Moment hierarchy for the spin-1/2 XXZ model in a field on a 1/7-depleted body-centred cubic lattice, J = (1, 1, 1, 1), Δ = 2, h = 7

Spins 1/2 with Pauli matrices X, Y, Z sit on an infinite body-centred cubic lattice with 1/7 of its sites removed. Its 3D cell has six sites (A1 to A6), and A3(1,0,0) is A3 shifted by (1,0,0) cells. Each cell's 21 bonds form four symmetry classes:
class 1, J₁ = 1: A1–A3(1,0,0), A2–A6(−1,−1,−1), A4–A5 (making dimers)
class 2, J₂ = 1: A1–A2, A1–A4, A2–A5(0,−1,−1), A3–A5(0,0,−1), A3–A6, A4–A6(0,−1,0) (making hexagons)
class 3, J₃ = 1: A1–A5(1,0,0), A1–A6, A2–A3, A2–A4(0,0,−1), A3–A4(−1,0,−1), A5–A6 (making chains)
class 4, J₄ = 1: A1–A1(1,0,0), A2–A2(1,0,0), A3–A3(1,0,0), A4–A4(1,0,0), A5–A5(1,0,0), A6–A6(1,0,0) (making chains)
H = Σ J (XᵢXⱼ + YᵢYⱼ + Δ ZᵢZⱼ) − h Σ Zᵢ counts each bond once, with Δ = 2 and h = 7. Bound the ground-state energy per site, e.

Bounds and proved ranges are rounded outwards (lower ends down, upper ends up). Gaps and percentages come from the printed numbers.

Let t₁, t₂, t₃, t₄ be the means of ⟨XX + YY⟩ over each class, z₁, z₂, z₃, z₄ those of ⟨ZZ⟩ over each class and m that of ⟨Z⟩ over the sites. Then e = 0.5 t₁ + t₂ + t₃ + t₄ + z₁ + 2z₂ + 2z₃ + 2z₄ − 7m. Averaged over spin rotations about z, a bond has ⟨XX⟩ = ⟨YY⟩ = t/2. Let each bond take the field |J| from each end. One bond splits into blocks with ZZ = −1 and 1, with levels −4, 0, 0, 4. Term by term, e ≥ −(7/2) × 4 = −14.0000.

Any state bounds e from above. These repeat a unit along the given cell vectors, perhaps with commuting or disjoint gates on top, so that interval arithmetic can evaluate them on the infinite lattice.
optimized unit | repeated by | e ≤
twelve unentangled spins | (2,0,0) (1,1,0) (0,1,1) | −7 + 10⁻⁶
twelve spins with 42 commuting gates exp(−iθSᶻSᶻ), one a bond, in local axes | (2,0,0) (1,1,0) (0,1,1) | −7.2848
one 16-site and one 8-site cluster | (3,1,0) (1,0,1) (0,1,1) | −7.1497
one 16-site and one 8-site cluster joined by six 4-site gates | (3,1,0) (1,0,1) (0,1,1) | −7.2224

The matrix ⟨P†Q⟩ over any list of operators is positive semidefinite in every state. A ground state averaged over symmetries keeps its energy, so entries can be equated under translations and 6 point operations, and many vanish or coincide by spin symmetries and time reversal. Optimizing over the remaining entries, or moments, is a semidefinite program, whose dual certificate is verified in interval arithmetic. The list is centred on A1, with 1 included, and reach is the sum of an operator's sites' distances from the centre, in bonds. For example, with A1, A3(1,0,0), A2, A6 as sites 0 to 3, the matrix's real part includes
P \ Q | X₀ | X₁ | X₂ | iZ₀Y₂ | iZ₀Y₃
X₀ | 1 | (1/2)t₁ | (1/2)t₂ | (1/2)t₂ | (1/2)t₃
X₁ | (1/2)t₁ | 1 | ⟨X₁X₂⟩ | 0 | 0
X₂ | (1/2)t₂ | ⟨X₁X₂⟩ | 1 | −z₂ | 0
iZ₀Y₂ | (1/2)t₂ | 0 | −z₂ | 1 | ⟨Y₂Y₃⟩
iZ₀Y₃ | (1/2)t₃ | 0 | 0 | ⟨Y₂Y₃⟩ | 1

rung | operators added (how many) | moments | e ≥ | relative gap to −7.2848 | seconds
1 | X, Y, Z to reach 1 (24); H's own bond strings to reach 1 (21) | 96 | −8.3244 | 14% | <0.1
2 | X, Y, Z to reach 2 (87) | 450 | −8.0779 | 11% | 0.2
3 | other Pauli strings on bonds to reach 1 (42) | 681 | −7.4981 | 2.9% | 0.4
4 | X, Y, Z to reach 4 (459) | 3875 | −7.4365 | 2.1% | 30

Starting from rung 3's −7.4981, each group of operators is either dropped or extended by one shell, and the extensions' gains were used to choose rung 4:
operators | e ≥ if dropped | next reach (how many) | moments | e ≥ if extended
X, Y, Z | −8.3540 | 3 (222) | 1867 | −7.4553
H's own bond strings | −7.5567 | 3 (147) | 2919 | −7.4754
other Pauli strings on bonds | −8.0779 | not run | – | –
Dropping X, Y, Z costs most, 0.8559 or 401% of that rung's gap. Of the extensions that were run, that of X, Y, Z gains most, 0.0428 or 20% of that rung's gap.

Rung 4 raises the −14.0000 found by hand to −7.4365, with a separate certificate that isn't printed. So −7.4365 ≤ e ≤ −7.2848, which is 0.2848 to 0.4365 below the unentangled state's −7. Minimizing and maximizing a mean under rung 3 and e ≤ −7.2848 bounds it too.
symmetry-averaged mean | rung 4, uncertified | best trial state | proved range
t₁ | −0.254 | −0.159 | −0.748 to 0.181
t₂ | −0.260 | −0.159 | −0.652 to 0.046
t₃ | −0.253 | −0.159 | not run
t₄ | −0.258 | −0.159 | not run
z₁ | −0.894 | −0.961 | not run
z₂ | −0.895 | −0.961 | not run
z₃ | −0.894 | −0.961 | not run
z₄ | −0.894 | −0.961 | not run
m | 0.040 | 0.000 | −0.011 to 0.155
XX on A1–A3 (2 steps) | 0.049 | not run | −0.140 to 0.336
XX on A1–A5 (2 steps) | 0.049 | not run | −0.111 to 0.304
XX on A1–A3(−1,0,0) (3 steps) | −0.020 | not run | −0.615 to 0.528
XX on A1–A3(0,−1,0) (3 steps) | −0.018 | not run | not run
XX on A1–A3(1,−1,0) (4 steps) | 0.015 | not run | not run

At other values of h, rung 3 and a state with commuting gates, its repeating unit and angles chosen afresh for each row, give these bounds, beside some of the rung's uncertified means:
h | e ≥ | e ≤ | relative gap | m | XX on A1–A3
1 | −7.3687 | −7.2848 | 1.2% | 0.004 | 0.05
3 | −7.3865 | −7.2848 | 1.4% | 0.01 | 0.05
5 | −7.4256 | −7.2848 | 1.9% | 0.03 | 0.05
9 | −7.6348 | −7.2848 | 4.8% | 0.10 | 0.11
11 | −7.9287 | −7.2848 | 8.8% | 0.22 | 0.22
15 | −9.6049 | −9.1222 | 5.3% | 0.58 | 0.31